Ground-state bootstrap of a soft mode with two components

On the whole of ℝ², with ħ = 1, H = ½(p_x² + p_y²) + V and
  V = −0.5(x² + y²) + 0.5(x² + y²)² + 0.5x²y² − (x³ − 3xy²).
Bound the ground energy E₀ on both sides.

Bounds, including derived ones, are rounded outwards (lower ones down, upper ones up). Widths, growth factors and percentages come from the printed numbers, and keep two significant digits.

Expanded, V = 0.5x⁴ + 1.5x²y² + 0.5y⁴ − x³ + 3xy² − 0.5x² − 0.5y². The ground state is invariant under y → −y. The partial derivatives of V are
  V_x = 2x³ + 3xy² − 3x² + 3y² − x
  V_y = 3x²y + 2y³ + 6xy − y
Stationarity, ⟨[H, O]⟩ = 0, gives
  O = xp_x: ⟨p_x²⟩ = 2⟨x⁴⟩ + 3⟨x²y²⟩ − 3⟨x³⟩ + 3⟨xy²⟩ − ⟨x²⟩
  O = yp_y: ⟨p_y²⟩ = 3⟨x²y²⟩ + 2⟨y⁴⟩ + 6⟨xy²⟩ − ⟨y²⟩
  O = p_x: 2⟨x³⟩ + 3⟨xy²⟩ − 3⟨x²⟩ + 3⟨y²⟩ − ⟨x⟩ = 0
So E₀ = ⟨ε⟩, with ε = 1.5x⁴ + 4.5x²y² + 1.5y⁴ − 2.5x³ + 7.5xy² − x² − y².

Every state has ⟨O†O⟩ ≥ 0, and the ground state also has ⟨O†[H, O]⟩ ≥ 0, as O cannot lower its energy. For O = ∂_x + W, with a polynomial W, these are ⟨P⟩ ≥ 0 and ⟨N⟩ ≥ 0, where
  P = xV_x + W² − W_x, N = ½V_xx − 2WV_x + 0.5|∇W|², and likewise in the other variables.

From below:
  O = ∂_x − 0.3 + 1.3x − 0.5x² + 0.7y²: P₁ = 2.25x⁴ + 2.3x²y² + 0.49y⁴ − 4.3x³ + 4.82xy² + 0.99x² − 0.42y² + 0.22x − 1.21
  O = ∂_y + 1.4y + 1.6xy: P₂ = 5.56x²y² + 2y⁴ + 10.48xy² + 0.96y² − 1.6x − 1.4
  ε − 0.5P₁ − 0.5P₂ = 0.375x⁴ + 0.57x²y² + 0.255y⁴ − 0.35x³ − 0.15xy² − 1.495x² − 1.27y² + 0.69x + 1.305
This equals −0.54 + 0.023x²y² + vᵀGv, where the positive pivots of G's Gaussian elimination show that it is a sum of squares:
  v = (y², x², x, 1), G = [0.255, 0.2735, −0.075, −0.635; 0.2735, 0.375, −0.175, −0.82; −0.075, −0.175, 0.145, 0.345; −0.635, −0.82, 0.345, 1.845], pivots ≈ 0.26, 0.082, 0.013, 0.027
Hence E₀ ≥ −0.54.

From above:
  O = ∂_x + 2.5x: N₃ = −10x⁴ − 15x²y² + 15x³ − 15xy² + 8x² + 1.5y² − 3x + 2.625
  O = ∂_y + 2.6y: N₄ = −15.6x²y² − 10.4y⁴ − 31.2xy² + 1.5x² + 8.2y² + 3x + 2.88
  −ε − 0.17N₃ − 0.16N₄ = 0.2x⁴ + 0.546x²y² + 0.164y⁴ − 0.05x³ + 0.042xy² − 0.6x² − 0.567y² + 0.03x − 0.90705
This equals −1.45 + Σ vᵀGv:
  v = (y², x², x, 1), G = [0.164, 0.1715, −0.0063, −0.288445; 0.1715, 0.2, −0.025, −0.312; −0.0063, −0.025, 0.024, 0.015; −0.288445, −0.312, 0.015, 0.54295], pivots ≈ 0.16, 0.021, 0.0073, 0.027
  v = (xy, y), G = [0.203, 0.0273; 0.0273, 0.00989], pivots ≈ 0.20, 0.0062
Hence E₀ ≤ 1.45.

Give weight 1 to x and y and weight 2 to each momentum. Both conditions, for all O up to a total weight, and stationarity, for products of two such O, form a semidefinite program in the moments. Its least and greatest ⟨H⟩ bound E₀, and its duals are checked exactly. The width between the bounds is relative to the zero-point energy, E₀ − min V ≈ 2.79.

constraints | free moments | lower | upper | width | seconds
⟨V⟩ with position moments only | 8 | −2.2046 | none | — | 0.01
weight 2, without ⟨O†[H, O]⟩ ≥ 0 | 7 | −0.44 | none | — | 0.02
weight 2 (8 operators) | 10 | −0.44 | 1.39 | 0.66 | 0.04
weight 3 (16 operators) | 20 | 0.495 | 0.98 | 0.17 | 0.08
weight 4 (30 operators) | 30 | 0.5841 | 0.76 | 0.063 | 0.2
weight 5 (50 operators) | 48 | 0.586050 | 0.5908 | 0.0017 | 0.8
weight 6 (80 operators) | 65 | 0.58607491 | 0.586113 | 1.4×10⁻⁵ | 2
weight 7 (120 operators) | 93 | 0.58607527 | 0.58607540 | 4.7×10⁻⁸ | 14

Trial states give E₀ ≤ 0.83 (Hartree product) and E₀ ≤ 0.58607528 (44 oscillator states a variable). The bootstrap's upper bound passes the first at weight 4.

With constraints left out at weight 5, each bound's distance from the opposite end of the best interval, [0.58607527, 0.58607528], grows by the factor in brackets:

restriction | lower | upper
momenta appear in no product | 0.505 (×3200) | 1.06 (×100)
no product of two momenta | 0.5846 (×58) | 0.80 (×45)
no O above weight 2 mixes variables | 0.532 (×2100) | 0.96 (×79)
⟨O†O⟩ only without momenta | 0.5833 (×110) | 0.647 (×13)
no O of weight 5 acts on x | 0.5846 (×58) | 0.71 (×26)

The same constraints bound other means. The further columns are uncertified.

mean of | certified at weight 5 | a loose optimum at weight 2, without ⟨O†[H, O]⟩ ≥ 0 | Hartree product state
x | [0.2802, 0.2900] | 0.21 | 0.84
x² | [0.8019, 0.8111] | 1.44 | 1.25
y² | [0.4483, 0.4522] | 1.08 | 0.17
x²y² | [0.2361, 0.2375] | 0.59 | 0.21
x⁴ | [1.731, 1.762] | 3.37 | 3.13
p_x² | [0.6322, 0.6392] | 0.54 | 0.56

The covariance of x² and y² is in [−0.1307, −0.1219], so they are anticorrelated. The variance of x is at least 0.717, so the dipole sum rule makes its polarizability at least 4 × 0.717² ≥ 2.056. A Gaussian with variances 0.48 and 0.2, centred at (0.61, 0), gives E₀ ≤ 0.887, above the best upper bound by 11% of the zero-point energy.